Effective mass along ∇x from the ground state's density, in a hexagonal lattice with plane group p6

In the infinite continuum, H = −∇² + (∇²√ρ)/√ρ has ground state √ρ, where

ρ = 1 − 0.08 C₁ + 0.08 C₂ + 0.15 C₃
C₁ = cos(2x − y) + cos(x − 2y) + cos(x + y)
C₂ = cos 2x + cos 2y + cos(2x − 2y)
C₃ = cos(3x − y) + cos(2x − 3y) + cos(x + 2y)

The coordinates are the phases of the reciprocal basis vectors, in which ∇² = ∂x² + ∂x∂y + ∂y². For small k along ∇x the lowest band is φ|k|². Bound φ = m/m*, which is also a mean-field condensate's superfluid fraction at this density.

Bounds are rounded outwards (lower ones down, upper ones up). Percentages come from the printed numbers.

For periodic u, the state √ρ exp(iκ(x + u)) has energy κ²J, where J = ⟨ρ|∇(x + u)|²⟩ is a mean over the cell. The best u is exact to order κ², so φ = min J. Subdividing the cell proves 0.41 ≤ ρ ≤ 1.48, so φ ≥ 0.41. By Cauchy–Schwarz, any conserved current also gives a lower bound. A uniform one gives φ ≥ 1/⟨1/ρ⟩ ≥ 0.94. At fixed x, ρ averages to 1 + 0.08 cos 2x, so the best u(x) gives the harmonic mean of that, φ ≤ 0.997.

Any u has a residual r = ∇·ρ∇(x + u), and correcting it would lower J by exactly ⟨r (−∇·ρ∇)⁻¹ r⟩. Replacing ρ there by its extremes puts the minimum between J − R/0.41 and J − R/1.48, where R = ⟨r (−∇²)⁻¹ r⟩. These 38 waves are needed, with −∇²f = tf:

wave | t | mean square
f₁ = sin(2x − y) | 3 | 1/2
f₂ = sin(x + y) | 3 | 1/2
f₃ = sin 2x | 4 | 1/2
f₄ = sin(2x − 2y) | 4 | 1/2
f₅ = sin 2y | 4 | 1/2
f₆ = sin(3x − y) | 7 | 1/2
f₇ = sin(2x − 3y) | 7 | 1/2
f₈ = sin(x + 2y) | 7 | 1/2
f₉ = sin x | 1 | 1/2
f₁₀ = sin(x − y) | 1 | 1/2
f₁₁ = sin y | 1 | 1/2
f₁₂ = sin(x − 2y) | 3 | 1/2
f₁₃ = sin(3x − 2y) | 7 | 1/2
f₁₄ = sin(2x + y) | 7 | 1/2
f₁₅ = sin(x − 3y) | 7 | 1/2
f₁₆ = sin 3x | 9 | 1/2
f₁₇ = sin(3x − 3y) | 9 | 1/2
f₁₈ = sin 3y | 9 | 1/2
f₁₉ = sin(4x − 2y) | 12 | 1/2
f₂₀ = sin(2x + 2y) | 12 | 1/2
f₂₁ = sin(4x − y) | 13 | 1/2
f₂₂ = sin(4x − 3y) | 13 | 1/2
f₂₃ = sin(3x + y) | 13 | 1/2
f₂₄ = sin(x − 4y) | 13 | 1/2
f₂₅ = sin 4x | 16 | 1/2
f₂₆ = sin(4x − 4y) | 16 | 1/2
f₂₇ = sin 4y | 16 | 1/2
f₂₈ = sin(5x − 2y) | 19 | 1/2
f₂₉ = sin(5x − 3y) | 19 | 1/2
f₃₀ = sin(3x + 2y) | 19 | 1/2
f₃₁ = sin(2x + 3y) | 19 | 1/2
f₃₂ = sin(5x − y) | 21 | 1/2
f₃₃ = sin(5x − 4y) | 21 | 1/2
f₃₄ = sin(4x + y) | 21 | 1/2
f₃₅ = sin(x + 4y) | 21 | 1/2
f₃₆ = sin(x − 5y) | 21 | 1/2
f₃₇ = sin(6x − 2y) | 28 | 1/2
f₃₈ = sin(2x + 4y) | 28 | 1/2

∇x·∇C₁ = −1.5 f₁ − 1.5 f₂, ∇x·∇C₂ = −2 f₃ − f₄ − f₅ and ∇x·∇C₃ = −2.5 f₆ − 0.5 f₇ − 2 f₈. So u = 0 has r = 0.12 f₁ + 0.12 f₂ − 0.16 f₃ − 0.08 f₄ − 0.08 f₅ − 0.375 f₆ − 0.075 f₇ − 0.3 f₈ and R = 0.12²×(1/2)/3 + 0.12²×(1/2)/3 + 0.16²×(1/2)/4 + 0.08²×(1/2)/4 + 0.08²×(1/2)/4 + 0.375²×(1/2)/7 + 0.075²×(1/2)/7 + 0.3²×(1/2)/7 ≈ 0.02648, giving 0.935 ≤ φ ≤ 0.983, which gains nothing from below. Next vary u in f₁, f₃, f₆ and f₈.

−∇·(C₁∇f₁) = (3/4) f₂ + (3/4) f₁₂ + (9/4) f₁₆ + (9/4) f₁₇ + 3 f₁₉
−∇·(C₂∇f₁) = (3/2) f₇ + (3/2) f₁₄ + 3 f₂₁ + 3 f₂₂
−∇·(C₃∇f₁) = (3/4) f₉ + (3/4) f₁₅ + (9/4) f₂₃ + 3 f₂₆ + (15/4) f₂₈
−∇·(C₁∇f₃) = 2 f₈ + (1/2) f₁₀ + (1/2) f₁₁ + 2 f₁₃ + (7/2) f₂₁ + (7/2) f₂₃
−∇·(C₂∇f₃) = f₄ + f₅ + 3 f₁₉ + 3 f₂₀ + 4 f₂₅
−∇·(C₃∇f₃) = (1/2) f₁₀ + (3/2) f₁₈ + (5/2) f₂₂ + 4 f₃₀ + (9/2) f₃₂
−∇·(C₁∇f₆) = 2 f₄ + (5/4) f₉ + (11/4) f₁₄ + (17/4) f₂₂ + 5 f₂₅ + (23/4) f₂₈
−∇·(C₂∇f₆) = (3/2) f₂ + f₁₀ + 3 f₁₇ + 4 f₂₃ + (11/2) f₂₉ + 6 f₃₂
−∇·(C₃∇f₆) = (7/4) f₇ + (7/4) f₈ + (21/4) f₃₃ + (21/4) f₃₄ + 7 f₃₇
−∇·(C₁∇f₈) = 2 f₃ + (5/4) f₁₁ − (11/4) f₁₅ + (17/4) f₂₃ + 5 f₂₇ + (23/4) f₃₁
−∇·(C₂∇f₈) = f₉ − (3/2) f₁₂ + 3 f₁₆ − 4 f₂₄ + (11/2) f₃₀ + 6 f₃₅
−∇·(C₃∇f₈) = (7/4) f₆ − (7/4) f₇ + (21/4) f₃₄ − (21/4) f₃₆ + 7 f₃₈

With coefficients c₁, c₃, c₆ and c₈, J = 1 − 0.12 c₁ + 0.16 c₃ + 0.375 c₆ + 0.3 c₈ + 1.5 c₁² + 2 c₃² − 0.16 c₃c₈ + 3.5 c₆² + 0.2625 c₆c₈ + 3.5 c₈². Near its minimum, u = 0.04 f₁ − 0.042 f₃ − 0.052 f₆ − 0.042 f₈ has J ≈ 0.97824 and
r = 0.12864 f₂ + 0.00128 f₃ − 0.08496 f₄ − 0.07664 f₅ + 0.000025 f₆ − 0.077175 f₇ + 0.00093 f₈ − 0.00634 f₉ + 0.00563 f₁₀ − 0.00588 f₁₁ − 0.00264 f₁₂ − 0.00672 f₁₃ − 0.01624 f₁₄ + 0.00474 f₁₅ + 0.01728 f₁₆ + 0.01968 f₁₇ + 0.00945 f₁₈ + 0.01968 f₁₉ + 0.01008 f₂₀ − 0.02136 f₂₁ − 0.01153 f₂₂ − 0.0229 f₂₃ − 0.01344 f₂₄ − 0.00736 f₂₅ − 0.018 f₂₆ − 0.0168 f₂₇ − 0.04642 f₂₈ + 0.02288 f₂₉ + 0.04368 f₃₀ − 0.01932 f₃₁ + 0.05331 f₃₂ + 0.04095 f₃₃ + 0.074025 f₃₄ + 0.02016 f₃₅ − 0.033075 f₃₆ + 0.0546 f₃₇ + 0.0441 f₃₈.
Then R ≈ 0.00552 (its largest parts being 50% from f₂, 16% from f₄ and 13% from f₅), so 0.9647 ≤ φ ≤ 0.9746. The best u has the symmetry of ∇x·∇ρ, and all such waves up to a cutoff give:

symmetrized waves in u | J ≤ | φ ≥ | φ ≤ | width/(1 − φ) | time
15 with t ≤ 7 | 0.9733 | 0.9711 | 0.9727 | 5.8% | 5 ms
36 with t ≤ 19 | 0.97280 | 0.97161 | 0.97247 | 3.1% | 0.9 ms
81 with t ≤ 43 | 0.972294 | 0.972263 | 0.972286 | 0.083% | 1 ms
180 with t ≤ 97 | 0.97228032 | 0.97228013 | 0.97228027 | 0.00051% | 7 ms

So 1.02851002 ≤ m*/m ≤ 1.02851017. Second order in ρ − 1 gives 1 − 0.02648, which is provably too high, by about 4.5% of 1 − φ.

Changing the modulation gives:

ρ | second order | certified φ
1 − 0.04 C₁ + 0.04 C₂ + 0.075 C₃ | 0.9934 | [0.9933, 0.9934]
1 + 0.08 C₂ + 0.15 C₃ | 0.9783 | [0.9784, 0.9785]
1 − 0.08 C₁ + 0.15 C₃ | 0.9783 | [0.9781, 0.9782]
1 − 0.08 C₁ + 0.08 C₂ | 0.9904 | [0.9902, 0.9903]